The 3pπ level of AlN¹⁹⁺ at R = 2 bohr

An electron in ℝ³ has H = −½Δ − 13/r_A − 7/r_B in atomic units, with A and B fixed 2 apart. In ξ = (r_A+r_B)/2 and η = (r_B−r_A)/2, 3pπ has axial angular momentum m = 1, one node in ξ and no node in η. We enclose the 3pπ eigenvalue E.

Bounds are rounded outwards (lower ones down, upper ones up). Gaps and percentages come from the printed numbers, unless stated otherwise.

At R = 0 the level is the 3p state of charge 20, at −200/9. At large R, 3pπ becomes A's n = 3 parabolic state with n₁ = 1, n₂ = 0, at −169/18. The multipole series −169/18 − 7/R + 63/(26R²) + 63/(169R³) estimates −12.237, without proof.

With E = −(1/2)p², 2r_Ar_B(H−E) splits into
X = −∂(ξ²−1)∂ + 1/(ξ²−1) + p²(ξ²−1) − 40ξ on ξ > 1 and Y = −∂(1−η²)∂ + 1/(1−η²) + p²(1−η²) − 12η on |η| < 1.
Let α be X's second eigenvalue, and β Y's lowest. Both grow with p, and they cancel at the p of 3pπ. So any p and λ with α ≥ λ ≥ −β prove E ≥ −(1/2)p², and the reverse inequalities prove the reverse.

For a lower bound take p = 5 and λ = −7.9, and put ν = 40/2p = 4 and x = 10(ξ−1). Expand in Laguerre functions, f = √x e^(−x/2) Σ cₖLₖ⁽¹⁾(x), whose squared norms go as the binomials C(k+1,1). X is the diagonal 20(k+1) − ν(ν−1) − 40, plus D†D with D = x d/dx + x/2 − 3, minus 5/(x+20). D†D is a sum of squares that link neighbouring k. The last term is −1/4 plus more squares, since f²x/(x+20) is the minimum of (f−d)² + xd²/20 over a second series d with coefficients dₖ. Dropping the squares that reach k ≥ 3 can only lower X + 7.9. It leaves a diagonal tail ≥ 35.6 and this form, exact in the proof and rounded here:
−24.35c₀² − 8.7c₁² + 46.95c₂² + (2.5c₀ + 2c₁)² + 2(1.5c₁ + 3c₂)² + 0.25(c₀ − d₀)² + 0.5(c₁ − d₁)² + 0.75(c₂ − d₂)² + 0.025(d₀ − d₁)² + 0.075(d₁ − d₂)².
Gaussian elimination, here and below on the exact form, gives the pivots 0.275 (d₀), −18.1 (c₀), 0.598 (d₁), 1.25 (c₁), 0.812 (d₂), 1.01 (c₂). Each negative one counts an eigenvalue under λ, and with one negative pivot, α ≥ −7.9.

On series Σ (2l+1)uₗPₗ⁽¹⁾(η) of associated Legendre functions, Y − 7.9 has the form Σ C(l+1,2)[(2l+1)(l²+l−19.9)uₗ² + 12(l+2)(uₗ−uₗ₊₁)² + 25(l+2)(l+3)(uₗ−uₗ₊₂)²/(2l+3)]. Dropping the squares that reach l ≥ 7 leaves a tail ≥ 36.1 and this symmetric 6×6 band matrix:
l | diagonal | to l+1 | to l+2 | pivot
1 | 42.3 | −36 | −60 | 42.3
2 | 185.8 | −144 | −214.3 | 155
3 | 732.2 | −360 | −500 | 402
4 | 2258 | −720 | −954.5 | 976
5 | 4147 | −1260 | – | 1209
6 | 8248 | – | – | 1151
With no negative pivot, β ≥ 7.9 and E ≥ −(1/2)(5)² ≥ −12.50.

For an upper bound keep every square, but set the coefficients with k ≥ 3 or l ≥ 7 to zero, which can only raise α and β. At p = 4.95, λ = −8.4 and ν = 400/99, X + 8.4 gives
−24.33c₀² − 9.069c₁² + 45.80c₂² + (2.540c₀ + 2c₁)² + 2(1.540c₁ + 3c₂)² + 3(0.5404c₂)² + 0.25(c₀ − d₀)² + 0.5(c₁ − d₁)² + 0.75(c₂ − d₂)² + 0.02525(d₀ − d₁)² + 0.07576(d₁ − d₂)² + 0.1515d₂²,
with pivots 0.275 (d₀), −17.9 (c₀), 0.599 (d₁), 1.19 (c₁), 0.964 (d₂), −6.20 (c₂), so α < −8.4. Y − 8.4 gives Σ C(l+1,2)[(2l+1)(l²+l−20.4)uₗ² + 12(l+2)(uₗ−uₗ₊₁)² + 24.5025(l+2)(l+3)(uₗ−uₗ₊₂)²/(2l+3)], which is about −60 at (u₁, u₂, u₃, u₄, u₅, u₆) = (38, 24, 12, 5, 2, 1). So β < 8.4 and E < −12.25.

Keeping N Laguerre and L Legendre terms, and tuning p, gives these bounds on E. The spreads are the distances between the two bounds on α, and on β, at the true p.
N | L | α spread | β spread | lower | upper | gap/(−E) | time
0 | 0 | – | – | −24.2 | none | – | 8 ms
3 | 2 | 0.008 | 22 | −20.5 | −10.4 | 82% | 7 ms
3 | 4 | 0.008 | 7 | −15.2 | −12.0 | 26% | 8 ms
3 | 6 | 0.008 | 0.5 | −12.48 | −12.30 | 1.5% | 7 ms
3 | 8 | 0.008 | 0.007 | −12.3252 | −12.3202 | 0.041% | 7 ms
4 | 10 | 9×10⁻⁶ | 4×10⁻⁵ | −12.321076 | −12.321058 | 0.00015% | 8 ms
5 | 12 | 7×10⁻⁸ | 1×10⁻⁷ | −12.321059902 | −12.321059838 | 5.2×10⁻⁷% | 8 ms
The first row, with no squares, solves 8p + 20/p − 400/p² = 50.25. With long cuts but one whole group of squares omitted, the bound is −18.0 without p²(1−η²) (46% too low), −13.7 without D†D (11% too low), −13.28 without 12(1−η) (7.8% too low) and −12.335 without the differences of the dₖ (0.11% too low). The estimate −12.237 was 0.68% too high.

Uncertified, the eigenfunctions of X and Y for 3pπ have ⟨ξ⟩ = 1.428, ⟨ξ²⟩ = 2.149, ⟨η⟩ = 0.792 and ⟨η²⟩ = 0.648. So ⟨1/r_A⟩ = (1.428 + 0.792)/(2.149 − 0.648) = 1.48, ⟨1/r_B⟩ = (1.428 − 0.792)/(2.149 − 0.648) = 0.424. Their unrounded values give ⟨−½Δ⟩ = 9.88 and, by the virial theorem, dE/dR = 1.2.

Changing the number of ξ nodes from 1, cuts that reach a gap of 0.01% before rounding give:
level | ξ, η nodes | p | N | L | E
2pπ | 0, 0 | 7.0 | 2 | 10 | [−24.605, −24.601]
3pπ | 1, 0 | 5.0 | 4 | 9 | [−12.322, −12.321]
4pπ | 2, 0 | 3.9 | 5 | 8 | [−7.6466, −7.6463]
5pπ | 3, 0 | 3.2 | 6 | 7 | [−5.2750, −5.2746]
6pπ | 4, 0 | 2.8 | 7 | 7 | [−3.8780, −3.8778]
Written as −400/(2(n−δ)²), their midpoints have the quantum defects δ ≈ −0.851, −1.029, −1.114, −1.158 and −1.182.